Conditions for an energy difference from 2-RDM bounds: 5 electrons in 5 orbitals of the radical [CH2]CF

The radical C₂H₄F (SMILES [CH2]CF, with its heavy atoms numbered from the left). Bond lengths in Å: C1–C2 1.46; C2–H6 1.10. We keep 5 electrons in 5 localized ROHF/def2-SVP orbitals of the doublet, and freeze the other 20. Filled in the mean field: 1 = σ(C1–C2), 2 = σ(C2–H6). Half filled: 3 = p(C1). Empty: 4 = σ*(C2–H6), 5 = σ*(C1–C2).

H = Σ h_pq E_pq + ½ Σ (pq|rs)(E_pq E_rs − δ_qr E_ps), where E_pq = a_p†a_q + b_p†b_q, and a and b annihilate up and down electrons. Our bounds are for this finite model, defined by these rounded integrals, with h_pq = h_qp, (pq|rs) = (qp|rs) = (rs|pq) and all others zero. Repulsion integrals under 8 were replaced by their mean field. All energies are in millihartree.
h11 = −2795, h22 = −2465, h33 = −1817, h44 = −1597, h55 = −1742, h12 = −140, h13 = 29, h14 = −51, h15 = 83, h23 = 15, h24 = −224, h25 = 67, h34 = 18, h45 = 33
(11|11) = 736, (11|22) = 412, (11|33) = 469, (11|44) = 420, (11|55) = 653, (22|22) = 694, (22|33) = 278, (22|44) = 628, (22|55) = 419, (33|33) = 529, (33|44) = 276, (33|55) = 462, (44|44) = 622, (44|55) = 429, (55|55) = 635
(12|12) = 17, (13|13) = 35, (14|14) = 17, (15|15) = 150, (23|23) = 15, (24|24) = 151, (25|25) = 19, (34|34) = 11, (35|35) = 26, (45|45) = 23
(11|12) = 10, (11|23) = −24, (11|24) = 97, (11|25) = −28, (11|34) = 13, (22|12) = 23, (22|13) = −14, (22|14) = 25, (22|15) = −89, (22|23) = 56, (22|24) = 11, (22|34) = −29, (22|45) = −12, (33|15) = 95, (33|23) = −35, (33|24) = 28, (33|25) = −19, (33|34) = 32, (44|12) = 15, (44|13) = −9, (44|14) = 17, (44|15) = −97, (44|23) = 47, (44|24) = 11, (44|34) = −29, (55|23) = −18, (55|24) = 103, (55|25) = −20, (55|34) = 17
(12|13) = −13, (12|14) = 15, (12|15) = −9, (12|25) = −14, (12|45) = −16, (13|35) = 27, (13|45) = 9, (14|25) = −13, (14|45) = −18, (15|23) = −20, (15|24) = −44, (15|34) = 15, (23|24) = −15, (23|34) = −9, (24|34) = 22, (25|45) = 17

Let Δ be the energy of the lowest triplet with 4 electrons less that of the lowest doublet with 5, which is an ionization energy within these orbitals. The difference of two lower bounds only estimates Δ. A rigorous window takes each lower bound against the other state's upper bound, so its width is the sum of the two gaps. Which conditions narrow it? The variational 2-RDM (two-electron reduced density matrix) lower bound, or bootstrap, is a semidefinite program. Its unknowns are the one- and two-body moments (expectation values), and it minimizes ⟨H⟩ under conditions that the true state meets. The moments that it finds, the minimizer, need not be those of any state. They can be taken real, and averaged over spin rotations. For an open shell, averaging over rotations makes the program smaller but the bound weaker. We start with the sum rules ⟨N⟩ = 5, ⟨E_pq N⟩ = 5⟨E_pq⟩ and ⟨S²⟩ = ¾ for the doublet, or ⟨N⟩ = 4, ⟨E_pq N⟩ = 4⟨E_pq⟩ and ⟨S²⟩ = 2 for the triplet, and with ⟨O†O⟩ ≥ 0 for every O that removes two electrons (the P condition), adds two (Q) or moves one (G). At each step we try further conditions, going on to larger ones, up to a limit, if none gains much. We shortlist them by their results, and from that list keep for both states the cheapest that narrows the window at least two thirds as much as the best. Where a cost differs between the states we give the larger.

For orbital 1, say, α1 = a1†a1, β1 = b1†b1, α1′ = 1 − α1, n1 = E11, m1 = 2 − n1, q1 = n1 − 1, S1 is its spin, and z1, s1 and d1 project on zero, single and double occupation. Numbers are computed in floating point unless they are called proved. Proved bounds are rounded outwards. Unproved energies and gains can be off by 1 in their last digit, as we round them so that they add up. Working uses the printed numbers, an expectation value given without working uses the unrounded moments, and a 0 may be a small number rounded.

The upper bounds come from trial states. Their main configurations are given as the number of electrons in each orbital, with their weights rounded down.
With 5 electrons, the lowest doublet eigenvector is at −7879.119, with 22100 98.2%, 20120 0.76%, 02102 0.53%, 12101 0.15%, 11111 0.11%, 21110 0.03%.
With 4 electrons, the lowest triplet eigenvector is at −7262.186, with 21100 68.2%, 12100 29.4%, 11101 0.69%, 11110 0.56%, 21010 0.33%, 01102 0.29%.
They put Δ at 616.933.

Step 1. P, Q and G leave gaps of 4.188 and 7.084. So the difference of the two lower bounds has an error of −2.896, and the window on Δ has width 11.272.

We look at the doublet. We show a few of the moments, rounded, in units of 10⁻⁴. We mostly pick ones that differ a lot from the trial state's, or that a test below depends on.
moment | meaning | trial state | minimizer
d5 | σ*(C1–C2) doubly occupied | 55 | 81
m1 | holes in σ(C1–C2) | 141 | 174
m1n5 | holes in σ(C1–C2) times electrons in σ*(C1–C2) | 247 | 331
S3·S4 | spin correlation of p(C1) and σ*(C2–H6) | −2 | 13
E51 | an electron from σ(C1–C2) to σ*(C1–C2) | −11 | −14
E51² | a pair from σ(C1–C2) to σ*(C1–C2) | −1457 | −1563
E31E53 | electrons from σ(C1–C2) to p(C1) and from p(C1) to σ*(C1–C2) | −515 | −929
Against the trial state, the minimizer changes the terms of H that move no electrons by +4.70. Among the others, it saves most on moving an electron from σ(C1–C2) to σ*(C1–C2) (−2.57), then a pair from σ(C1–C2) to σ*(C1–C2) (−1.58), then two electrons from σ(C1–C2) and σ(C2–H6) to σ*(C2–H6) and σ*(C1–C2) (−1.15).

To find the numbered tests, we scan thousands of simple inequalities at the minimizer, and pick a few that it breaks, favouring short ones with a large estimated gain.

Erdahl's T1 condition is ⟨O†O + OO†⟩ ≥ 0 for any sum O of products of three annihilators. The three-body terms cancel.
(1) This tests the amplitude for moving an electron from σ(C1–C2) to σ*(C1–C2) with the T1 operators u = a1b3a5, v = a1b1a3 and w = a3a5b5, writing (u,v) for ⟨u†v + vu†⟩.
(u,u) = ⟨α1β3α5 + α1′β3′α5′⟩ = ⟨¼ m1 + ¼ n5 − ¼ m1q3 − ¼ m1n5 + ¼ q3n5 − ⅓ S1·S3 + ⅓ S1·S5 − ⅓ S3·S5⟩ = ¼(174) + ¼(173) − ¼(4) − ¼(331) + ¼(3) − ⅓(−7) + ⅓(−9) − ⅓(−7) ≈ 5.4
(v,v) = ⟨α1β1α3 + α1′β1′α3′⟩ = ⟨½ − ½ m1 + ½ q3 + z1 − ½ m1q3⟩ = 5000 − ½(174) + ½(3) + 79 − ½(4) = 4991.5
(w,w) = ⟨α3α5β5 + α3′α5′β5′⟩ = ⟨½ − ½ q3 − ½ n5 + d5 + ½ q3n5⟩ = 5000 − ½(3) − ½(173) + 81 + ½(3) = 4994.5
(u,v) = ⟨a5†b3†b1a3⟩ = ⟨⅙ E51 + ⅙ E51q3 + ⅓ E31E53⟩ = ⅙(−14) + ⅙(−13) + ⅓(−929) ≈ −314
(u,w) = ⟨−a3†b5†b3a1⟩ = ⟨−⅙ E51 − ⅙ E51q3 − ⅓ E31E53⟩ = −⅙(−14) − ⅙(−13) − ⅓(−929) ≈ 314
(v,w) = ⟨a5†b5†b1a1⟩ = ⟨½ E51²⟩ = ½(−1563) = −781.5
For O = 20u + v − w, (O,O) = 400(5.4) + 4991.5 + 4994.5 + 40(−314) − 40(314) − 2(−781.5) = −11411, which is impossible. The trial state gives 2377.

We look at the triplet.
moment | meaning | trial state | minimizer
q2 | excess electrons in σ(C2–H6) | 2926 | 3051
q3 | excess electrons in p(C1) | −27 | −203
s3 | p(C1) singly occupied | 9955 | 9782
q2n4 | excess electrons in σ(C2–H6) times electrons in σ*(C2–H6) | −33 | −95
E51² | a pair from σ(C1–C2) to σ*(C1–C2) | −905 | −1360
Against the trial state, the minimizer changes the terms of H that move no electrons by +3.25. Among the others, it saves most on moving a pair from σ(C1–C2) to σ*(C1–C2) (−6.83), then a pair from σ(C2–H6) to σ*(C2–H6) (−4.77).

(2) An odd number of electrons in σ*(C2–H6) and σ*(C1–C2) leaves a net spin. With Y = 2 q2 + n4 + n5 − 1 and T = S4 + S5, Y + 2Tz is odd, so its square is at least 1, and averaging over rotations gives 3Y² + 4T² ≥ 3.
⟨Y²⟩ = ⟨5 − 4 q2 − n4 − n5 − 4 s2 + 2 d4 + 2 d5 + 4 q2n4 + 4 q2n5 + 2 n4n5⟩ = 50000 − 4(3051) − 181 − 209 − 4(6909) + 2(45) + 2(70) + 4(−95) + 4(−12) + 2(27) = 9626
⟨T²⟩ = ⟨¾ s4 + ¾ s5 + 2 S4·S5⟩ = ¾(91) + ¾(69) + 2(−7) = 106
⟨3Y² + 4T² − 3⟩ = 3(9626) + 4(106) − 30000 = −698, which is impossible. The trial state gives 92.

(3) X = q2 + n4, the electrons in σ(C2–H6) and σ*(C2–H6) less 1, takes integer values, so X² ≥ X.
⟨X⟩ = ⟨q2 + n4⟩ = 3051 + 181 = 3232
⟨X²⟩ = ⟨1 + n4 − s2 + 2 d4 + 2 q2n4⟩ = 10000 + 181 − 6909 + 2(45) + 2(−95) = 3172
⟨½X(X − 1)⟩ = ½(3172) − ½(3232) = −30, which is impossible. The trial state gives 3.3.

T2 is like T1, but for products of a creator followed by two annihilators. T2′ extends T2 by letting each of its two squares add its own single annihilators, on any of the same orbitals, to O. Braces limit O to some orbitals. Three sets in braces give the orbitals for each of O's three factors. Doublet or quartet limits O to that spin. We can ask that a few orbitals have a positive reduced density matrix, with only the electron numbers and spins that the other orbitals can complete. Its higher moments are new unknowns, shared with any other condition on those orbitals.
A condition's cost is its number of Lagrange multipliers: one for an equation or inequality, and r(r + 1)/2 for each spin block with r rows, which makes 1000 for P, Q and G. Its gain is the rise in the bound when we add it and solve again.
To search for good orbitals for a type of condition, we estimate the gains of many choices for one state, solve with up to three of the most promising, and list the best for that state. Other candidates may just take the orbitals of a numbered test. In all we solve with 16 conditions, and list 10.
condition | cost | doublet's gain | triplet's gain | error | width
(1) with any coefficients | 6 | 0.844 | 0.000 | −3.740 | 10.428
density matrix of {2,4} | 15 | 0.000 | 0.843 | −2.053 | 10.429
(1) for every choice of orbitals | 30 | 0.828 | 0.000 | −3.724 | 10.444
(2) for every choice of orbitals | 30 | 0.000 | 0.752 | −2.144 | 10.520
T2 on {1,4} | 39 | 0.043 | 0.000 | −2.939 | 11.229
T2 on {2,5} | 39 | 0.036 | 0.199 | −2.733 | 11.037
quartet T1 | 55 | 0.516 | 0.000 | −3.412 | 10.756
density matrix of {2,4,5} | 103 | 0.173 | 2.054 | −1.015 | 9.045
density matrix of {1,2,5} | 103 | 0.204 | 2.933 | −0.167 | 8.135
T2′ on {3}†{1}{3,4,5} | 111 | 0.022 | 0.760 | −2.158 | 10.490
We keep the density matrix of {1,2,5}, and the gaps become 3.984 and 4.151.

Step 2. The triplet has the larger gap.
moment | meaning | trial state | minimizer
q2 | excess electrons in σ(C2–H6) | 2926 | 2977
q3 | excess electrons in p(C1) | −27 | −65
s3 | p(C1) singly occupied | 9955 | 9920
S1·S3 | spin correlation of σ(C1–C2) and p(C1) | 770 | 797
E42² | a pair from σ(C2–H6) to σ*(C2–H6) | −415 | −600

The negative eigenvalues of the whole T1 matrix, over spin orbitals, add up to −246 in those units, with most weight on products of the orbitals 135 (17%), 224 (13%), 125 (10%) and 124 (10%). Those of T2 add up to −1207, led by 4†15 (6%), 1†14 (4%), 1†13 (4%) and 5†14 (4%).

(4) The spin of p(C1) can couple to σ(C1–C2) only while that holds one electron, and S1·S3 is −¾ in a singlet and ¼ in a triplet. So S1·S3 ≤ ¼ s1.
⟨¼ s1 − S1·S3⟩ = ¼(3129) − 797 = −14.75, which is impossible. The trial state gives 4.8.

(5) This tests a diagonal element of T1 on σ(C2–H6) and σ*(C2–H6), with u = a2b2a4.
(u,u) = ⟨α2β2α4 + α2′β2′α4′⟩ = ⟨½ − ½ q2 − ½ s2 + ½ q2n4⟩ = 5000 − ½(2977) − ½(6988) + ½(−58) = −11.5, which is impossible. The trial state gives 4.1.

We solve with 14 conditions, and list 7.
condition | cost | doublet's gain | triplet's gain | error | width
T1 on {2}{2}{4} | 1 | 0.000 | 0.248 | +0.081 | 7.887
quartet T1 on {1,2,3,4} | 10 | 0.000 | 0.000 | −0.167 | 8.135
density matrix of {1,3} | 15 | 0.000 | 0.244 | +0.077 | 7.891
T2 on {3}†{5}{1,2,3,5} | 34 | 0.465 | 0.087 | −0.545 | 7.583
T1 on {1,2,4} | 37 | 0.058 | 0.347 | +0.122 | 7.730
quartet T1 | 55 | 0.473 | 0.004 | −0.636 | 7.658
density matrix of {1,3,5} | 103 | 1.885 | 1.452 | −0.600 | 4.798
We keep the density matrix of {1,3,5}, and the gaps become 2.099 and 2.699. The window is narrower, but the two errors cancel less well than before.

Step 3. The triplet has the larger gap.
moment | meaning | trial state | minimizer
m1 | holes in σ(C1–C2) | 3172 | 3255
q2 | excess electrons in σ(C2–H6) | 2926 | 2994
q3 | excess electrons in p(C1) | −27 | −48
q2n4 | excess electrons in σ(C2–H6) times electrons in σ*(C2–H6) | −33 | −47
E42² | a pair from σ(C2–H6) to σ*(C2–H6) | −415 | −578

(6) This tests the amplitude for moving two electrons from σ(C1–C2) and σ*(C1–C2) to σ(C2–H6) and σ*(C2–H6) with the T1 operators u = a2b2a4, v = a1b2a5 and w = b1a2a5.
(u,u) = ⟨α2β2α4 + α2′β2′α4′⟩ = ⟨½ − ½ q2 − ½ s2 + ½ q2n4⟩ = −4, which is already impossible
(v,v) = ⟨α1β2α5 + α1′β2′α5′⟩ = ⟨¼ m1 + ¼ n5 − ¼ m1q2 − ¼ m1n5 + ¼ q2n5 − ⅓ S1·S2 + ⅓ S1·S5 − ⅓ S2·S5⟩ = 24
(w,w) = ⟨β1α2α5 + β1′α2′α5′⟩ = ⟨¼ m1 + ¼ n5 − ¼ m1q2 − ¼ m1n5 + ¼ q2n5 − ⅓ S1·S2 − ⅓ S1·S5 + ⅓ S2·S5⟩ = 52
(u,v) = ⟨a2†a4†a5a1⟩ = ⟨⅙ E21E45 − ⅙ E41E25⟩ = 3
(u,w) = ⟨−a4†b2†b1a5⟩ = ⟨−⅓ E21E45 − ⅙ E41E25⟩ = −10
(v,w) = ⟨−a1†b2†b1a2⟩ = ⟨⅔ S1·S2⟩ = 14
For O = 4u − v + w, (O,O) = 16(−4) + 24 + 52 − 8(3) + 8(−10) − 2(14) = −120, which is impossible. The trial state gives 74.

We solve with 12 conditions, and list 6.
condition | cost | doublet's gain | triplet's gain | error | width
T1 on {2}{1,2}{4,5} | 24 | 0.070 | 0.091 | −0.579 | 4.637
T1 on {2,3,4} | 37 | 0.297 | 0.122 | −0.775 | 4.379
quartet T1 | 55 | 0.268 | 0.000 | −0.868 | 4.530
density matrix of {2,3,4} | 103 | 0.493 | 0.753 | −0.340 | 3.552
(6) for every choice of orbitals | 120 | 0.025 | 0.073 | −0.552 | 4.700
T2 on {2,4}†{1,3}{3,4} | 126 | 0.073 | 0.052 | −0.621 | 4.673
We keep the density matrix of {2,3,4}, and the gaps become 1.606 and 1.946.

Step 4. The triplet has the larger gap.
moment | meaning | trial state | minimizer
m1 | holes in σ(C1–C2) | 3172 | 3216
n4 | electrons in σ*(C2–H6) | 132 | 147
q3 | excess electrons in p(C1) | −27 | −38
E42² | a pair from σ(C2–H6) to σ*(C2–H6) | −415 | −493
E51E42 | electrons from σ(C1–C2) to σ*(C1–C2) and from σ(C2–H6) to σ*(C2–H6) | 350 | 485

We solve with 24 conditions, and list 9.
condition | cost | doublet's gain | triplet's gain | error | width
quartet T1 on {1,2,3,4} | 10 | 0.015 | 0.000 | −0.355 | 3.537
T2 on {1,2} | 39 | 0.000 | 0.000 | −0.340 | 3.552
density matrix of {1,2,4} | 103 | 0.316 | 0.501 | −0.155 | 2.735
T2 on {1,5}†{2,3}{2,4} | 126 | 0.356 | 0.000 | −0.696 | 3.196
T1 on {1,2,4,5} | 220 | 0.562 | 0.340 | −0.562 | 2.650
T2 on {1,2,3,5}†{3}{2,3,4} | 246 | 0.065 | 0.055 | −0.350 | 3.432
T2′ on {2,4,5}†{1,2,3}{1,2,3} | 748 | 0.132 | 0.435 | −0.037 | 2.985
density matrix of {1,2,4,5} | 750 | 0.978 | 1.347 | +0.029 | 1.227
quartet T2 on {1,2,3,5}†{1,2,4,5}{2,3,4,5} | 820 | 0.408 | 0.013 | −0.735 | 3.131
We keep the density matrix of {1,2,4,5}, and the gaps become 0.628 and 0.599.

For comparison, P, Q and G would leave 0.403 and 1.301 with all of T1 at a cost of 875, or 0.041 and 1.327 with all of T2′ at a cost of 10455.

For the member of the multiplet with Sz = S, which S₊ annihilates, instead of the average over rotations, P, Q and G alone would cost 2795 and leave an energy gap of 1.271 for the doublet and 0.045 for the triplet.

For the conditions that we kept, the Lagrange multipliers write H as a constant plus terms with nonnegative expectation values (a sum-of-squares certificate, too long to print). Rounding them and the trial states, checking in exact arithmetic and rounding the result outwards proves −7879.748 ≤ E(doublet) ≤ −7879.119 and −7262.786 ≤ E(triplet) ≤ −7262.186.
So 616.333 ≤ Δ ≤ 617.562.